Lower bounds from spin-reflection positivity for a C₁₁H₁₁ radical with one square in the Pariser–Parr–Pople model

The molecule is C₁₁H₁₁, with the SMILES [CH2]C(C=CC1=CC=C1)=CC=C. Its 11 carbons, numbered in that order, have one π orbital each, and the 11 bonds are 1–2–…–8, 9–10–11, 2–9 and 5–8. The Hamiltonian is H = −t Σ hᵢⱼ + U Σ nᵢ↑nᵢ↓ + Σ Vᵢⱼ(nᵢ − 1)(nⱼ − 1), where hᵢⱼ = Σσ (c†ᵢσ cⱼσ + h.c.) hops along a bond. Here t = 2.4 eV and U = 11.13 eV. The geometry is idealized as flat, with bonds of 1.4 Å, regular rings, radial bonds from the rings and 120° angles in the chains; 9–2–3–4, 3–2–9–10, 2–3–4–5, 3–4–5–8 and 2–9–10–11 are trans. The last sum has each pair of atoms once. At r Å apart, Vᵢⱼ is the Mataga–Nishimoto form U/(1 + Ur/14.4) rounded to 0.01 eV, which at the shortest distances gives 5.35 eV at 1.40 Å, 4.40 eV at 1.98 Å and 3.87 eV at 2.425 Å.

E(M) is the lowest energy of this finite lattice model with 11 π electrons and Sᶻ = M, that is, with total spin at least M. We certify these energies and the spin gap.

Bounds are rounded outwards (lower ones down, upper ones up), unless marked ≈. Differences and percentages come from the printed numbers, and errors marked < are rounded up.

Atoms 1, 3, 5, 7, 9 and 11 form one sublattice, against five in the other, and we start from half the difference, M = 1/2. Exchange particles and holes for the down spins, with a sign on one sublattice. A state becomes a 462×462 matrix W, indexed by the occupations a of six up electrons and b of six down holes. H acts as L(W) = TW + WT + D∘W, where T is the spinless hopping, ∘ multiplies entries, and D(a, b) = ½Σᵢⱼ Vᵢⱼ(aᵢ − bᵢ)(aⱼ − bⱼ) with Vᵢᵢ = 11.13 eV. Moving one electron from atom 1 to 2 costs D = 11.13 − 5.35 = 5.78 eV. The matrix V has no eigenvalue below 4.61 eV, so the cross term −a·Vb is minus a Gram matrix.

Replacing a Hermitian W by |W| can't raise that term and changes no other, so some lowest state has W₀ ⪰ 0 (Lieb). If W ≻ 0 and L(W) ⪰ eW, then E(1/2) tr(W₀W) = tr(W₀L(W)) ≥ e tr(W₀W). This matrix form of Barta's bound needs only 462×462 factorizations for 213,444 amplitudes. The Hückel levels are ±5.308, ±4.619, ±3.113, ±2.039 and 0 (three times) eV. W = 1 has L(W) = 2T, so the lowest six give e ≈ 2×(−15.079) = −30.158 eV. The best determinant found gives −16.89488 eV and a converged Lanczos vector −18.55083 eV. Errors below are measured from the latter, as shares of the correlation energy between the two, 1.65595 eV.

The matrix exp(−βT) is a projected spin-density-wave state, and multiplying its entries by exp(−gD), a Jastrow factor, keeps it positive (β and g are in 1/eV). With tr W² = 1 and δ = 10⁻⁷ added to the diagonal, the largest e and the Rayleigh quotient bracket E(1/2) (a dash is below −100):

β | g = 0 | g = 0.02 | g = 0.05 | g = 0.07 | g = 0.1
0.15 | [−22.0, −14.1] | [−22.5, −13.3] | [−23.3, −11.9] | [−23.9, −11.0] | [−24.7, −9.7]
0.3 | [−67, −17.2] | [−27.5, −17.2] | [−20.4, −16.7] | [−20.9, −16.1] | [−21.9, −14.9]
0.4 | [–, −17.1] | [−57, −17.66] | [−20.5, −17.76] | [−19.9, −17.4] | [−20.9, −16.6]
0.7 | [–, −16.1] | [–, −17.1] | [−36, −18.06] | [−24.6, −18.27] | [−20.8, −18.03]
1.5 | [–, −15.0] | [–, −16.3] | [−62, −17.5] | [−46, −17.98] | [−36, −18.08]
3 | [–, −14.9] | [–, −16.1] | [−77, −17.4] | [−60, −17.87] | [−47, −18.01]

The best lower bound here, at β = 0.4 and g = 0.07, errs by 81%, and the best upper bound, at β = 0.7 and g = 0.07, by 17%. Lanczos vectors grown from W = 1 needn't be positive, so δ is tuned for their lower bounds.

steps | least eigenvalue of W | δ | E(1/2) ≥ | error | E(1/2) ≤ | error
4 | −0.02 | 0.03 | −21.76 | 194% | −15.967 | 156%
8 | −0.008 | 0.03 | −21.04 | 150% | −18.278 | 16%
12 | −0.004 | 0.1 | −24.05 | 332% | −18.477 | 4.5%
16 | −0.001 | 0.03 | −23.60 | 305% | −18.508 | 2.6%
24 | −3×10⁻⁴ | 0.003 | −20.47 | 116% | −18.5468 | 0.24%
32 | −2×10⁻⁴ | 0.003 | −20.17 | 98% | −18.54991 | 0.056%
48 | −3×10⁻⁵ | 3×10⁻⁴ | −18.88 | 20% | −18.55083 | <0.0007%

After 130 Lanczos steps, W's eigenvalues begin 0.683, 0.508, 0.200, 0.169 and 0.159, and two of the 462 are below 10⁻⁷. With δ = 10⁻⁹ it proves −18.55084 ≤ E(1/2) ≤ −18.55083 eV, in 4.1 s. Other sectors go the same way.

M | size of W | free electrons | E(M) ≥ | E(M) ≤ | E(M) − E(M − 1)
1/2 | 462 | −30.158 | −18.5509 | −18.5508 | –
3/2 | 330 | −30.158 | −18.2111 | −18.2110 | [0.3397, 0.3399]
5/2 | 165 | −26.080 | −15.6405 | −15.6404 | [2.5705, 2.5707]
7/2 | 55 | −19.854 | −11.9655 | −11.9654 | [3.6749, 3.6751]
9/2 | 11 | −10.616 | −6.3814 | −6.3813 | [5.5840, 5.5842]
11/2 | 1 | 0.000 | 0.0000 | 0.0000 | [6.3813, 6.3814]

So the ground state is a doublet, and the lowest state of higher spin is 0.3397 to 0.3399 eV above it, against 0.000 eV for free electrons.